The best shape of cluster for the Hubbard model on the checkerboard lattice at n = 1

Spin-½ electrons move on an infinite two-dimensional lattice with sites A and B in each cell. Each cell's bonds, with the far end's cell offset in brackets, are of two types:
  α (sides): A–B, A–B(1,0), B–A(0,1), A–B(1,−1), with t = 1
  β (diagonals): A–A(1,0), B–B(0,1), with t = 0.5
Each site has six bonds.

  H = −Σ_bonds t T_ij + Σ_sites U d_i,

with T_ij = Σ_σ (c†_iσ c_jσ + h.c.), n_i = n_i↑ + n_i↓ and d_i = n_i↑ n_i↓. Here U = 8. There is n = 1 electron per site, and e is the ground-state energy per site.

Which of these clusters of six sites gives the highest lower bound on e? Sites are named by position, so B10 is site B of cell (1,0).
  (a) A00 B00 B01 B02 B03 B04
  (b) A00 B00 B01 A02 A10 B20
  (c) A02 B10 B11 A12 A22 A32
  (d) A00 B00 A01 B01 B02 B03
  (e) A02 B10 A11 A12 B21 A22
  (f) A00 B00 A01 B01 B02 B10
  (g) A01 A02 B10 A11 B11 B12
  (h) A01 A02 B10 A11 B11 A12
  (i) A01 B01 A02 B10 A11 B11

Bounds are rounded outwards (lower ones down, upper ones up). Gaps come from the printed numbers.

Averaging a ground state over the lattice's symmetries keeps its energy and gives equivalent terms equal means. All sites are equivalent. So if a cluster operator h has the same total coefficient, for each type of term, as one cell of H − μ Σ n_i, then 2e − 2μ = ⟨h⟩, which is at least the lowest level λ of h over all sectors of particle number and Sᶻ. Each bound has its own best μ, and a cluster's means refer to a mixture of the lowest states of h with the right density. A cell has four α bonds and two β bonds, so with the sites numbered as listed, equal weights are:
cluster | bonds | shape | weight of a bond (α, β) | of a site
(a) | α 12, β 23 34 45 56 | path | 4, 1/2 | 1/3
(b) | α 12 34 56, β 15 23 | path | 4/3, 1 | 1/3
(c) | α 13 34, β 14 23 45 56 | triangle, three dangling sites | 2, 1/2 | 1/3
(d) | α 12 23 34, β 24 45 56 | triangle, three dangling sites | 4/3, 2/3 | 1/3
(e) | α 23 35 45 56, β 14 46 | triangle, three dangling sites | 1, 1 | 1/3
(f) | α 12 16 23 34 36, β 24 45 | triangle, 4-ring, one dangling site | 4/5, 1 | 1/3
(g) | α 13 15 25 26 34 45, β 14 35 56 | five triangles | 2/3, 2/3 | 1/3
(h) | α 13 15 25 34 45 56, β 14 26 35 | five triangles | 2/3, 2/3 | 1/3
(i) | α 12 14 16 23 36 45 56, β 15 46 | four triangles, 4-ring | 4/7, 1 | 1/3

Upper bounds come from trial states. Uncorrelated sites, filled at random so as to minimize just the on-site terms, have energy 0. A Hartree–Fock state (local spins up to 0.44, hardly any net spin) gives e ≤ −0.4694. Separate strips holding 7/9 of the bonds, in matrix-product states of bond dimension 120, give e ≤ −0.4614. A gap is the distance from a lower bound to −0.4694, relative to the energy 0.4694 gained over the uncorrelated sites.

Each bound is at its best μ. N lists the particle numbers in one optimal mixture, with uncertified probabilities.
cluster | equal weights | optimized weights | gap | N | seconds
(a) | −3.5016 | −2.5691 | 447% | 3 (0.007), 4 (0.148), 5 (0.113), 6 (0.465), 7 (0.151), 8 (0.064), 9 (0.051), others (0.001) | 1
(b) | −2.5456 | −2.5252 | 438% | 6 | 0.3
(c) | −2.1741 | −1.4416 | 207% | 3 (0.03), 4 (0.09), 5 (0.07), 6 (0.68), 7 (0.02), 9 (0.11) | 4
(d) | −2.0279 | −1.3626 | 190% | 5 (0.028), 6 (0.933), 7 (0.035), others (0.004) | 2
(e) | −1.6503 | −1.1823 | 152% | 5 (0.03), 6 (0.94), 7 (0.03) | 1
(f) | −1.2905 | −1.0651 | 127% | 5 (0.066), 6 (0.867), 7 (0.067) | 0.9
(g) | −1.0920 | −0.9150 | 95% | 5 (0.05), 6 (0.90), 7 (0.05) | 0.8
(h) | −1.0242 | −0.8029 | 71% | 6 | 0.6
(i) | −0.9514 | −0.8540 | 82% | 6 | 0.5

Cluster (h) is best after optimization, while with equal weights (i) is best. Here a cluster with more bonds always gives the better optimized bound. Reweighting helps (a) most, by 0.9325.

The weights of (a), at μ = 4, round to
  h = −4 T_12 − T_23 + 5.35 d_1 + 10.66 d_2 − 0.01 d_3 − 2.68 n_1 − 5.33 n_2 + 0.01 n_3.
With 0, 1, 2, … electrons the lowest levels are about 0.00, −8.30, −13.141, −13.141, −13.141, −13.141, −13.141, −13.141, −13.141, −13.139, −13.132, −8.29, 0.00. The proved minimum gives e ≥ [−13.1414 + 4 × 2]/2 = −2.5707. A separate certificate, not shown, has less rounded coefficients, and its own minimum over all particle numbers gives −2.5691.

The weights of (i), at μ = 4.53, round to
  h = −1.17(T_12 + T_36)/2 − 1.13(T_14 + T_56)/2 − 1.18 T_16 − 0.29 T_23 − 0.23 T_45 − (T_15 + T_46)/2 + 12.28(d_1 + d_6)/2 + 2.21(d_2 + d_3)/2 + 1.51(d_4 + d_5)/2 − 6.71(n_1 + n_6)/2 − 0.93(n_2 + n_3)/2 − 1.42(n_4 + n_5)/2.
The levels are about 0.00, −4.90, −8.47, −9.26, −9.93, −10.38, −10.768, −10.734, −10.50, −9.75, −8.93, −6.19, −2.12. The proved minimum gives e ≥ [−10.7681 + 4.53 × 2]/2 ≥ −0.8541. A separate certificate with less rounded coefficients gives −0.8540.

For (h), at μ = 4.6, h is the sum over rows of the coefficient times the average of the operators.
operators | equal share | mean at equal shares (uncertified) | optimized coefficient, rounded
T_ij on α bonds, total −4:
  T_13, T_34 | 1/3 | 0.95 | −0.72
  T_15, T_45 | 1/3 | 0.57 | −2.03
  T_25, T_56 | 1/3 | 0.97 | −1.25
T_ij on β bonds, total −1:
  T_14 | 1/3 | 0.001 | −0.48
  T_26 | 1/3 | 0.08 | −0.06
  T_35 | 1/3 | 0.14 | −0.46
d_i, total 16:
  d_1, d_4 | 1/3 | 0.07 | 3.95
  d_2, d_6 | 1/3 | 0.08 | 0.49
  d_3 | 1/6 | 0.08 | 1.04
  d_5 | 1/6 | 0.12 | 10.52
n_i, total −9.2:
  n_1, n_4 | 1/3 | 1.00 | −2.39
  n_2, n_6 | 1/3 | 1.04 | −0.28
  n_3 | 1/6 | 0.95 | −0.94
  n_5 | 1/6 | 0.97 | −5.59
The levels are about 0.00, −6.24, −9.04, −9.88, −10.43, −10.788, −10.807, −10.792, −10.65, −10.29, −9.21, −7.89, −2.40. The proved minimum gives e ≥ [−10.8072 + 4.6 × 2]/2 = −0.8036. A separate certificate with less rounded coefficients gives −0.8029. Equal weights let ⟨T_25⟩ exceed ⟨T_15⟩ by 0.40, and the optimum brings both to about 0.71.

The gap 0.3335 of (h) splits among the terms of H by the difference of their uncertified means:
term | coefficient per site | mean in the bound | in the best trial state | part of the gap
T_ij on α bonds | −2 | 0.7089 | 0.4391 | 0.540
T_ij on β bonds | −0.5 | 0.0942 | 0.0149 | 0.040
d_i | 8 | 0.0828 | 0.0520 | −0.246

Two shapes can share H, each adding its own λ. Pairing (h) with (a), (b), (c), (d), (e), (f), (g) or (i) gains nothing at this precision.

Result: −0.8029 ≤ e ≤ −0.4694, a gap of 71%. The lower bound comes from the separate certificate for cluster (h).

With U tripled, the optimized bounds become (a) −1.2503, (b) −1.2333, (c) −0.5555, (d) −0.5086, (e) −0.4148, (f) −0.3928, (g) −0.3308, (h) −0.2562 and (i) −0.3108, so the lead is unchanged.